Bose–Bose mixture on the Union Jack lattice at filling 1/4 + 1/4

Each site of the infinite Union Jack lattice (a square lattice of A sites, with a B site in every square joined to its corners) holds any number of bosons a and b, with n = n_a + n_b. An A site (1/2 of all) has 4 square bonds and 4 diagonal bonds, and a B site has 4 diagonal bonds.
H = −Σ_square K_ij − ½ Σ_diagonal K_ij + Σ u_i, with K_ij = a_i†a_j + ¼b_i†b_j + h.c. and u = (5/2)n_a(n_a − 1) + 5n_b(n_b − 1) + (15/4)n_a n_b.
Bound e, the lowest energy per site at mean density ⟨n_a⟩ = 1/4 and ⟨n_b⟩ = 1/4.

Bounds and percentage ranges are rounded outwards (lower ends down, upper ends up), and the tail's coefficients down. Gaps and other percentages come from the printed numbers.

Anderson's bound writes H as a sum of overlapping cluster Hamiltonians h, each at least its lowest level. A chemical potential handles the density: replacing u by v = u + 3.76n_a + 0.87n_b shifts e by 1.1575. Each h conserves N = Σ n, so small N can be diagonalized (levels at or near the minimum are rounded down, to certified floors). For the tail of large N, h is bounded by a sum of one-site floors, since K_ij ≤ κ_i + κ_j with κ = n_a + ¼n_b, and minimizing over the composition gives u ≥ (115/48)n² − (5/2)n_a − 5n_b. Of the coefficients of n_a and n_b, the lower is used for n.
A square bond has h = −K₁₂ + (1/6)(v₁ + v₂). On |a, b⟩, |ab, 0⟩ (symmetrized) it is [463/600, −5/4; −5/4, 419/300]. For N = 0…4 the lowest levels, with their (N_a, N_b), are 0, −0.3734 (1, 0), −0.373 (2, 0), 0.025 (3, 0), 0.795 (3, 1). For whole n the floor is (115/288)n² − (563/600)n ≥ n − 2.2795 on each end, so h ≥ N − 4.559, which is at least 0.441 from N = 5 on.
A diagonal bond, from A to B, has h = −½K₁₂ + (1/12)v₁ + ¼v₂. On |0, ab⟩, |b, a⟩, |a, b⟩, |ab, 0⟩ it is [2.095, −1/8, −1/2, 0; −1/8, 1.0125, 0, −1/2; −1/2, 0, 0.53083333, −1/8; 0, −1/2, −1/8, 419/600]. For N = 0…4 the lowest levels, with their (N_a, N_b), are 0, 0.0004 (0, 1), 0.236 (0, 2), 0.69 (1, 2), 1.468 (2, 2). For whole n the floor is (115/576)n² − 0.46917n ≥ 0.7n − 1.7107 on A and (115/192)n² − 1.1575n ≥ 0.7n − 1.3192 on B, so h ≥ 0.7N − 3.0299, which is at least 0.4701 from N = 5 on.
So e ≥ −1.1575 − 0.3734 + 2 × 0 ≥ −1.531.

Trial states bound e from above. The best Gutzwiller product of one-site states that was found has probabilities P(0), P(1), … ≈ 0.483, 0.442, 0.071, 0.004, <0.001, … with |⟨a⟩| = 0.61 and |⟨b⟩| = 0.40 on A, and 0.608, 0.379, 0.013, <0.001, … with |⟨a⟩| = 0.30 and |⟨b⟩| = 0.46 on B. From its unrounded amplitudes, on-site energy 0.2102 and hopping −1.2986 give e ≤ −1.088. Products of clusters of 2 and 1 sites, holding 1/4 of the square bonds, give −1.090. Those of 3 and 1 sites, holding 1/4 of the square bonds and 1/4 of the diagonal bonds, give −1.091.

In the table, a cluster's bonds first have equal weights within a class, each with its share of its ends. Then each u, n_a, n_b and bond gets its own weight. The chemical potential is optimized for every entry. Sectors up to the listed N are certified one by one, on symmetric states, which hold the lowest level by Perron–Frobenius. Gaps from the reweighted bounds to −1.091 are relative to T = 1.30, the size of the hopping energy in the cluster product.
clusters | sites | N ≤ | states in the largest sector | e ≥ (equal) | e ≥ (reweighted) | gap | seconds
bonds | 2, 2 | 18 | 100 | −1.530 | −1.355 | 20% | 2
pairs of adjacent bonds of one class | 3, 3, 3 | 12 | 400 | −1.450 | −1.264 | 13% | 9
triangles | 3 | 8 | 117 | −1.279 | −1.279 | 14% | 0.2
two triangles on one bond | 4, 4 | 10 | 1640 | −1.255 | −1.225 | 10% | 5

Once averaged over the lattice's symmetries, a state has the same ⟨n⟩, ⟨u⟩ and ⟨K⟩ throughout each class, and reweighting exploits that. The optimum of the equally weighted two triangles on one bond has these uncertified averages (leaving out a cluster whose bonds' best weights are nearly 0, where any missing share lies):
part | averages | its best share of the class's u or K
α: 2 A sites of degree 2 | ⟨n⟩ = 0.65, ⟨u⟩ = 0.33 | 0.46
β: 1 A site of degree 3 | ⟨n⟩ = 0.69, ⟨u⟩ = 0.43 | 0.54
γ: 1 B site of degree 3 | ⟨n⟩ = 0.30, ⟨u⟩ = 0.04 | 1.00
2 square bonds α–β | ⟨K⟩ = 1.23 | 1.00
2 diagonal bonds α–γ | ⟨K⟩ = 0.62 | 0.50
1 diagonal bond β–γ | ⟨K⟩ = 0.64 | 0.50
After reweighting, ⟨u⟩ = 0.24 on A sites, ⟨u⟩ = 0.04 on B sites, ⟨K⟩ = 0.87 on square bonds and ⟨K⟩ = 0.49 on diagonal bonds. Leaving the weights of n, of u or of the bonds unoptimized gives −1.246, −1.245 or −1.243. With all weights free, also making equivalent sites agree on every P(n) up to n = 4 adds nothing visible. Thus −1.225 ≤ e ≤ −1.091, and the Gutzwiller bound is too high by 0.23% to 11% of T.

With the hopping scaled by s, using reweighted pairs of adjacent bonds of one class:
s | e ≥ | Gutzwiller e ≤
1/4 | −0.274 | −0.208
1/2 | −0.582 | −0.472
3/4 | −0.916 | −0.770
5/4 | −1.618 | −1.418
3/2 | −1.974 | −1.756
2 | −2.693 | −2.448
As e is concave in s, the true hopping energy at s = 1 is at least (−2.693 + 1.091)/1 = −1.602 and at most (−1.091 + 0.274)/0.75 < −1.089.